Lowest energy at 5/2 flux quanta per cell in a square lattice with plane group p4

A spinless charge in the infinite plane has H = (−i∇ − A)² + V, with

V = −0.2 C₁ − 0.2 C₂
C₁ = cos 2x + cos 2y
C₂ = cos(2x − y) + cos(x + 2y)

Lengths are in units of a/2π and energies of (2πħ/a)²/2m, for a square of side a. Reciprocal vectors G = (h, j) have integer entries, and |G|² = h² + j². The field B = curl A is uniform, and B times the cell's area is 2π × 5/2. Bound the bottom E₀ of the spectrum.

Bounds are rounded outwards (lower ones down, upper ones up) unless marked ≈, and the factors exp(−X/2) and √(1 − exp(−X)) below are rounded up. Percentages come from the printed numbers.

The cell's area is 4π², so B ≈ 0.3978874, and without V the Landau levels are (2n + 1)B. Term by term, V ≥ v = −(0.2×2 + 0.2×2) = −0.8. Hence E₀ ≥ B + v ≥ −0.4022. By the diamagnetic inequality, E₀ is also at least its value with no field, which plane waves put above −0.0181. To mix the two, let K = (−i∇ − A)² ≥ B and write H = 0.7K + (0.3K + V). The bracket is at least the bottom of −0.3∇² + V, which plane waves put above −0.0646. So E₀ ≥ 0.7B − 0.0646 ≥ 0.2139, better than either.

Let P project on the lowest Landau level. It turns a wave exp(iG·r) into exp(−X/2) times a unitary, with X = |G|²/2B. These are the waves of V and V²:

wave | G² | sum of coefficients' sizes ≤ | X | exp(−X/2) ≤
C₁ | 4 | 2 | 5.0265 | 0.082
C₂ | 5 | 2 | 6.28 | 0.044
C₃ = cos x + cos y | 1 | 2 | 1.257 | 0.534
C₄ = cos(2x + y) + cos(x − 2y) | 5 | 2 | 6.28 | 0.044
C₅ = cos 2x cos 2y | 8 | 1 | 10.1 | 0.007
C₆ = cos(3x + y) + cos(x − 3y) | 10 | 2 | 12.6 | 0.002
C₇ = cos(3x + 2y) + cos(2x − 3y) | 13 | 2 | 16.3 | 0.001
C₈ = cos 4x + cos 4y | 16 | 2 | 20.1 | 0.001
C₉ = cos(4x − y) + cos(x + 4y) | 17 | 2 | 21.4 | 0.001
C₁₀ = cos(4x − 2y) + cos(2x + 4y) | 20 | 2 | 25.1 | 0.001

So ‖PVP‖ ≤ 0.4×0.082 + 0.4×0.044 = 0.0504. Each wave leaks out of the level with amplitude √(1 − exp(−X)), so the squared coupling to higher levels is at most (0.4×0.997 + 0.4×1)² ≤ 0.639. It's also at most ‖PV²P‖, and
V² = 0.08 + 0.04 C₃ + 0.04 C₄ + 0.08 C₅ + 0.04 C₆ + 0.04 C₇ + 0.02 C₈ + 0.04 C₉ + 0.02 C₁₀
makes that at most 0.08 + 0.08×0.534 + 0.08×0.044 + 0.08×0.007 + 0.08×0.002 + 0.08×0.001 + 0.04×0.001 + 0.08×0.001 + 0.04×0.001 ≤ 0.128. The two blocks of H are at least B − 0.0504 ≥ 0.34748 and 3B + v ≥ 0.39366. The 2×2 matrix with that diagonal and squared coupling 0.128 gives E₀ ≥ 0.0120, which is no improvement. From above, the level's Gaussian state damps each wave by exp(−X). Centred at (0, 0)π, where C₁ ≈ 2.00 and C₂ ≈ 2.00, it gives E₀ ≤ 0.3946.

The unitaries for (1, 0) and (0, 1) commute up to exp(±2πi × 2/5), so they reduce to 5×5 clock and shift matrices, times phases exp(iθ₁) and exp(iθ₂). Now let P keep N levels. At each θ, Ritz's method gives an upper bound. Any E < (2N + 1)B + v is a lower one if no eigenvalue falls below it on subtracting [PV²P − (PVP)²]/[(2N + 1)B + v − E] (Schur). The best state's energy is stationary in θ, so a grid of half-spacing δ misses it by at most ½Σ|V(G)|(|h| + |j|)²δ² ≈ 2.60δ², an allowance that the lower bounds include.

N | (2N + 1)B + v | E₀ ≥ | E₀ ≤ | width/(B − E₀) | allowance for θ | time
1 | 0.39 | 0.0572 | 0.3722 | 678% | 0.0032 | 0.2 s
2 | 1.19 | 0.2623 | 0.3712 | 234% | 0.0032 | 0.2 s
4 | 2.78 | 0.3340 | 0.3656 | 68% | 0.00035 | 2.3 s
8 | 5.96 | 0.3503 | 0.3540 | 8.0% | 0.00035 | 4.3 s
20 | 15.51 | 0.35107 | 0.35144 | 0.80% | 0.00035 | 19 s

So 0.35107 ≤ E₀ ≤ 0.35144, and the lattice lowers the energy by between 0.04644 and 0.04682. The table's percentages take B − E₀ as 0.04644. At other fields:

flux quanta | B | E₀ | B − E₀
0 | 0 | [−0.0181, −0.0180] | [0.0180, 0.0181]
2 | 0.31831 | [0.2791, 0.2792] | [0.0391, 0.0393]
5/2 | 0.3978874 | [0.35107, 0.35144] | [0.04644, 0.04682]
6 | 0.95493 | [0.8052, 0.8053] | [0.1496, 0.1498]